Lower bounds from smaller clusters, for a negative biexciton with hole mass 1 and electron masses 10, 3 and 3 in a plane

Five point charges move in a continuous plane, with H = Σ pᵢ²/2mᵢ + Σᵢ<ⱼ qᵢqⱼ/rᵢⱼ and ħ = 1. Particles 1 to 5 have charges −1, −1, −1, +1, +1 and masses 10, 3, 3, 1, 1. E is the bottom of the spectrum, at zero total momentum, with identical particles symmetric in space. Labels such as 14 name groups of particles. Bound E by splitting H.

Bounds are rounded outwards (lower ones down, upper ones up), with each ν in the sums over pairs rounded down. Gaps, and percentages of them, come from the printed numbers.

If H is split into pieces, E is at least the sum of their ground energies. An attraction −g/r with kinetic energy νk²/2, where the momentum k is conjugate to the separation, has the ground energy −2g²/ν. An isolated pair has ν = 1/mᵢ + 1/mⱼ:
attracting pairs | g | ν | energy alone
14, 15 | 1 | 1.1 | −20/11
24, 25, 34, 35 | 1 | 4/3 | −1.5

Drop the repulsions (12, 13, 23, 45) and divide each particle's kinetic energy equally among its attractions. Rounded down, the pairs get ν₁₄ = ν₁₅ = 0.3833; ν₂₄ = ν₂₅ = ν₃₄ = ν₃₅ = 0.5, so E ≥ −2[2 × 1/0.3833 + 4 × 1/0.5] ≥ −26.436. Better, particle 1 gives 0.5 to 14 and 0.5 to 15; 2 gives 0.5 to 24 and 0.5 to 25; 3 gives 0.5 to 34 and 0.5 to 35; 4 gives 0.41 to 14, 0.3 to 24 and 0.29 to 34; 5 gives 0.41 to 15, 0.3 to 25 and 0.29 to 35. Then ν₁₄ = ν₁₅ = 0.46; ν₂₄ = ν₂₅ = 7/15; ν₃₄ = ν₃₅ = 0.4566, and E ≥ −2[2 × 1/0.46 + 2 × 1/(7/15) + 2 × 1/0.4566] ≥ −26.028.

At zero total momentum p₁ can be eliminated, and any combination Σcₙpₙ with cⱼ − cᵢ = 1 (and c₁ = 0) is conjugate to the separation of i and j. A semidefinite program picks
k₁₄ = 0.315p₂ + 0.315p₃ + p₄ + 0.194p₅, ν₁₄ = 0.639
k₁₅ = 0.315p₂ + 0.315p₃ + 0.194p₄ + p₅, ν₁₅ = 0.639
k₂₄ = −0.46p₂ + 0.02p₃ + 0.54p₄ − 0.095p₅, ν₂₄ = 0.72
k₂₅ = −0.46p₂ + 0.02p₃ − 0.095p₄ + 0.54p₅, ν₂₅ = 0.72
k₃₄ = 0.02p₂ − 0.46p₃ + 0.54p₄ − 0.095p₅, ν₃₄ = 0.72
k₃₅ = 0.02p₂ − 0.46p₃ − 0.095p₄ + 0.54p₅, ν₃₅ = 0.72
To three decimals, Σνk² is 0.432p₂² + 0.432p₃² + 1.096p₄² + 1.096p₅² + 0.201p₂·p₃ + 0.199p₂·p₄ + 0.199p₂·p₅ + 0.199p₃·p₄ + 0.199p₃·p₅ + 0.2p₄·p₅, and twice the kinetic energy is 0.433p₂² + 0.433p₃² + 1.1p₄² + 1.1p₅² + 0.2p₂·p₃ + 0.2p₂·p₄ + 0.2p₂·p₅ + 0.2p₃·p₄ + 0.2p₃·p₅ + 0.2p₄·p₅. Unrounded, the latter minus the former is positive semidefinite. So E ≥ −2[2 × 1/0.639 + 4 × 1/0.72] ≥ −17.371.

A triple can also keep part of a repulsion. Each takes a positive part of the kinetic form, which fixes its three ν (rounded here, with their shares of the isolated values; the rest of each is spent in triples that lack that pair). Its energy is at least inf (hφ)/φ for its Hamiltonian h and any φ > 0 (Barta). Here log φ is a polynomial of 255 terms in compactified distances, and Bernstein expansions verify the infimum. With optimized shares:
145: potential −0.31/r₁₄ − 0.31/r₁₅ + 0.41/r₄₅, with ν₁₄ = 0.2419 (22%), ν₁₅ = 0.2419 (22%), ν₄₅ = 0.0740 (3.7%). Its pair 14 alone would have −0.7945, and the triple is above −0.8053.
245 (and likewise 345): potential −0.21/r₂₄ − 0.21/r₂₅ + 0.295/r₄₅, with ν₂₄ = 0.2103 (16%), ν₂₅ = 0.2103 (16%), ν₄₅ = 0.0208 (1.0%). Its pair 24 alone would have −0.4194, and the triple is above −0.4239.
124 (and likewise 125, 134, 135): potential −0.345/r₁₄ − 0.44/r₂₄ + 0.5/r₁₂, with ν₁₄ = 0.3286 (30%), ν₂₄ = 0.4743 (36%), ν₁₂ = 0.0361 (8.3%). Its pair 24 alone would have −0.8164, and the triple is above −0.8425.
234 (and likewise 235): potential −0.35/r₂₄ − 0.35/r₃₄ + 0.5/r₂₃, with ν₂₄ = 0.3555 (27%), ν₃₄ = 0.3555 (27%), ν₂₃ = 0.0232 (3.5%). Its pair 24 alone would have −0.6892, and the triple is above −0.6944.
So E ≥ −0.8053 − 2 × 0.4239 − 4 × 0.8425 − 2 × 0.6944 ≥ −6.412.

From above, 300 correlated Gaussians give E ≤ −4.175, in ball arithmetic. Relative to that energy:
pieces | E ≥ | gap | seconds
pairs, equal shares | −26.436 | 533% | –
pairs, tuned shares | −26.028 | 523% | –
pairs, mixed momenta | −17.371 | 316% | 0.03
triples | −6.412 | 54% | 140
Thus −6.412 ≤ E ≤ −4.175, from the row for triples. Triples close 83% of the gap that pairs leave.

The rest is uncertified. The triples' own trial energies add up to −6.349, so up to about 2.8% of their gap comes from bounding them, and the rest from the splitting. With the repulsions dropped, the best triples would give about −16.4. In the Gaussian state the repulsion is 2.68 (12, 13), 1.11 (23) and 1.54 (45), or 40% of the pairs' gap of 13.196. Each triple's mean in that state exceeds its bound. The last column is the loss, relative to |E|, of the best splitting without that triple and its copies.
triple | mean | excess, over all copies | loss without it
145 | −0.5229 | 0.2824 | 7.2%
245 (×2) | −0.1660 | 0.5158 | 14%
124 (×4) | −0.6091 | 0.9336 | 92%
234 (×2) | −0.4423 | 0.5042 | 30%

The relaxations' optimal ⟨1/r⟩, beside the Gaussian state's:
pairs | coupling | pairs' optimum | triples' optimum | Gaussians
12, 13 | +1 | dropped | 1.2 | 1.34
14, 15 | −1 | 6.26 | 3.2 | 2.70
23 | +1 | dropped | 0.96 | 1.11
24, 25, 34, 35 | −1 | 5.56 | 2.7 | 2.07
45 | +1 | dropped | 0.93 | 1.54